Completing the square for a linear rotor in an axial field

(a) A linear rotor has H = L² + V with V = 2 cos θ − 16 cos²θ − cos³θ, in units of its rotational constant. E₀ is its lowest energy. Bound E₀ from below by factorizing H, and from above by a trial state.
(b) As in (a), with V = 2 cos θ − 16 cos²θ − 2 cos³θ.
(c) As in (a), with V = 2 cos θ − 16 cos²θ − 10 cos³θ.

Bounds are rounded outwards (lower ones down, upper ones up). Gaps, and the percentages by which bounds miss, come from the rounded numbers as printed.

(a) The ground state has no node, so work among functions of θ alone. Here ∇²ψ = ψ″ + ψ′ cot θ, with weight sin θ. With c = cos θ ∈ [−1, 1], V = −c³ − 16c² + 2c.

For real W(θ), integrating ‖ψ′ + Wψ‖² by parts gives H = A†A + U, with A = d/dθ + W and U = V + div W − W², where div W = W′ + W cot θ. As A†A ≥ 0, E₀ ≥ inf U, and a number lies under U if the difference can be written with no negative term.

With W = ac sin θ, U = a²c⁴ − c³ + (−a² + 3a − 16)c² + 2c − a, and inf U is largest near a = 3.37. For W = (7c/2) sin θ,
  div W = 21c²/2 − 7/2 and W² = 49c²/4 − 49c⁴/4
  U = 49c⁴/4 − c³ − 71c²/4 + 2c − 7/2
  U + 177/16 = 49c⁴/4 − c³ − 71c²/4 + 2c + 121/16 = (49/4)(c² − 2c/49 − 3/4)² + (237/392)(c + 245/237)² + 391/15168 ≥ 0
so E₀ ≥ −177/16 > −11.07.

Upper bound. The mean energy of any trial state is at least E₀. Take ψ = 1 − 5c, so that ψ′ = 5 sin θ. Averaging over the normalized measure, ⟨cⁿ⁺²⟩/⟨cⁿ⟩ = (n + 1)/(n + 3) and odd moments vanish, so ⟨c²⟩ = 1/3 and ⟨c⁴⟩ = 1/5. Then
  norm = ⟨25c² − 10c + 1⟩ = 25/3 + 1 = 28/3
  kinetic = ⟨−25c² + 25⟩ = −25/3 + 25 = 50/3
  potential = ⟨−25c⁵ − 390c⁴ + 209c³ − 36c² + 2c⟩ = −78 − 12 = −90
and E₀ ≤ (50/3 − 90)/(28/3) = −55/7 < −7.85.

A more flexible state does better. Take ψ = 1 − 7c + 14c², so that ψ′ = (7 − 28c) sin θ. With ⟨c⁶⟩ = 1/7 as well,
  norm = ⟨196c⁴ − 196c³ + 77c² − 14c + 1⟩ = 196/5 + 77/3 + 1 = 988/15
  kinetic = ⟨−784c⁴ + 392c³ + 735c² − 392c + 49⟩ = −784/5 + 245 + 49 = 686/5
  potential = ⟨−196c⁷ − 2940c⁶ + 3451c⁵ − 1610c⁴ + 377c³ − 44c² + 2c⟩ = −420 − 322 − 44/3 = −2270/3
and E₀ ≤ (686/5 − 2270/3)/(988/15) = −2323/247 < −9.40.

So −11.07 ≤ E₀ ≤ −9.40, a gap of 24% of the zero-point energy (6.88). Numerically (uncertified) E₀ ≈ −10.124. On the same scale the lower bound misses it by 14%, and the upper bounds −7.85 and −9.40 by 33% and 11%. In the numerical state, ⟨A†A⟩ makes up 29% of E₀ + 177/16 and ⟨U + 177/16⟩ the other 71%.

(b) With c = cos θ ∈ [−1, 1], V = −2c³ − 16c² + 2c.

With W = ac sin θ, U = a²c⁴ − 2c³ + (−a² + 3a − 16)c² + 2c − a, and inf U is largest near a = 3.20. For W = 3c sin θ,
  div W = 9c² − 3 and W² = 9c² − 9c⁴
  U = 9c⁴ − 2c³ − 16c² + 2c − 3
  U + 167/16 = 9c⁴ − 2c³ − 16c² + 2c + 119/16 = 9(c² − c/9 − 9/10)² + (4/45)(c + 9/8)² + 7/200 ≥ 0
so E₀ ≥ −167/16 > −10.44.

Upper bound. Take ψ = 1 − 9c, so that ψ′ = 9 sin θ. Averaging over the normalized measure, ⟨cⁿ⁺²⟩/⟨cⁿ⟩ = (n + 1)/(n + 3) and odd moments vanish, so ⟨c²⟩ = 1/3 and ⟨c⁴⟩ = 1/5. Then
  norm = ⟨81c² − 18c + 1⟩ = 27 + 1 = 28
  kinetic = ⟨−81c² + 81⟩ = −27 + 81 = 54
  potential = ⟨−162c⁵ − 1260c⁴ + 448c³ − 52c² + 2c⟩ = −252 − 52/3 = −808/3
and E₀ ≤ (54 − 808/3)/28 = −323/42 < −7.69.

A more flexible state does better. Take ψ = 1 − 4c + 14c², so that ψ′ = (4 − 28c) sin θ. With ⟨c⁶⟩ = 1/7 as well,
  norm = ⟨196c⁴ − 112c³ + 44c² − 8c + 1⟩ = 196/5 + 44/3 + 1 = 823/15
  kinetic = ⟨−784c⁴ + 224c³ + 768c² − 224c + 16⟩ = −784/5 + 256 + 16 = 576/5
  potential = ⟨−392c⁷ − 2912c⁶ + 2096c⁵ − 912c⁴ + 214c³ − 32c² + 2c⟩ = −416 − 912/5 − 32/3 = −9136/15
and E₀ ≤ (576/5 − 9136/15)/(823/15) = −7408/823 < −9.00.

So −10.44 ≤ E₀ ≤ −9.00, a gap of 22% of the zero-point energy (6.54). Numerically (uncertified) E₀ ≈ −9.464. On the same scale the lower bound misses it by 15%, and the upper bounds −7.69 and −9.00 by 27% and 7.1%. In the numerical state, ⟨A†A⟩ makes up 38% of E₀ + 167/16 and ⟨U + 167/16⟩ the other 62%.

(c) With c = cos θ ∈ [−1, 1], V = −10c³ − 16c² + 2c.

With W = ac sin θ, U = a²c⁴ − 10c³ + (−a² + 3a − 16)c² + 2c − a, and inf U is largest near a = 4.75. For W = 5c sin θ,
  div W = 15c² − 5 and W² = 25c² − 25c⁴
  U = 25c⁴ − 10c³ − 26c² + 2c − 5
  U + 61/4 = 25c⁴ − 10c³ − 26c² + 2c + 41/4 = 25(c² − c/5 − 7/12)² + (13/6)(c − 23/26)² + 89/1872 ≥ 0
so E₀ ≥ −61/4 = −15.25.

With W = (bc + a) sin θ, U = b²c⁴ + (2ab − 10)c³ + (a² − b² + 3b − 16)c² + (−2ab + 2a + 2)c − a² − b, and inf U is largest near a = 3.60 and b = 1.20. For W = (6c/5 + 18/5) sin θ,
  div W = 18c²/5 + 36c/5 − 6/5 and W² = −36c⁴/25 − 216c³/25 − 288c²/25 + 216c/25 + 324/25
  U = 36c⁴/25 − 34c³/25 − 22c²/25 + 14c/25 − 354/25
  U + 721/50 = (36/25)(c² − 17c/36 − 5/12)² + (1 − c)(c/900 + 7/900) + 1/450 ≥ 0
so E₀ ≥ −721/50 = −14.42.

Upper bound. Take ψ = 1 + 3c, so that ψ′ = −3 sin θ. Averaging over the normalized measure, ⟨cⁿ⁺²⟩/⟨cⁿ⟩ = (n + 1)/(n + 3) and odd moments vanish, so ⟨c²⟩ = 1/3 and ⟨c⁴⟩ = 1/5. Then
  norm = ⟨9c² + 6c + 1⟩ = 3 + 1 = 4
  kinetic = ⟨−9c² + 9⟩ = −3 + 9 = 6
  potential = ⟨−90c⁵ − 204c⁴ − 88c³ − 4c² + 2c⟩ = −204/5 − 4/3 = −632/15
and E₀ ≤ (6 − 632/15)/4 = −271/30 < −9.03.

So −14.42 ≤ E₀ ≤ −9.03, a gap of 56% of the zero-point energy (9.61). Numerically (uncertified) E₀ ≈ −14.393. On the same scale the lower bounds −15.25 and −14.42 miss it by 8.9% and 0.28%, and the upper by 56%. In the numerical state, and for the last W, ⟨A†A⟩ makes up 1% of E₀ + 721/50 and ⟨U + 721/50⟩ the other 99%.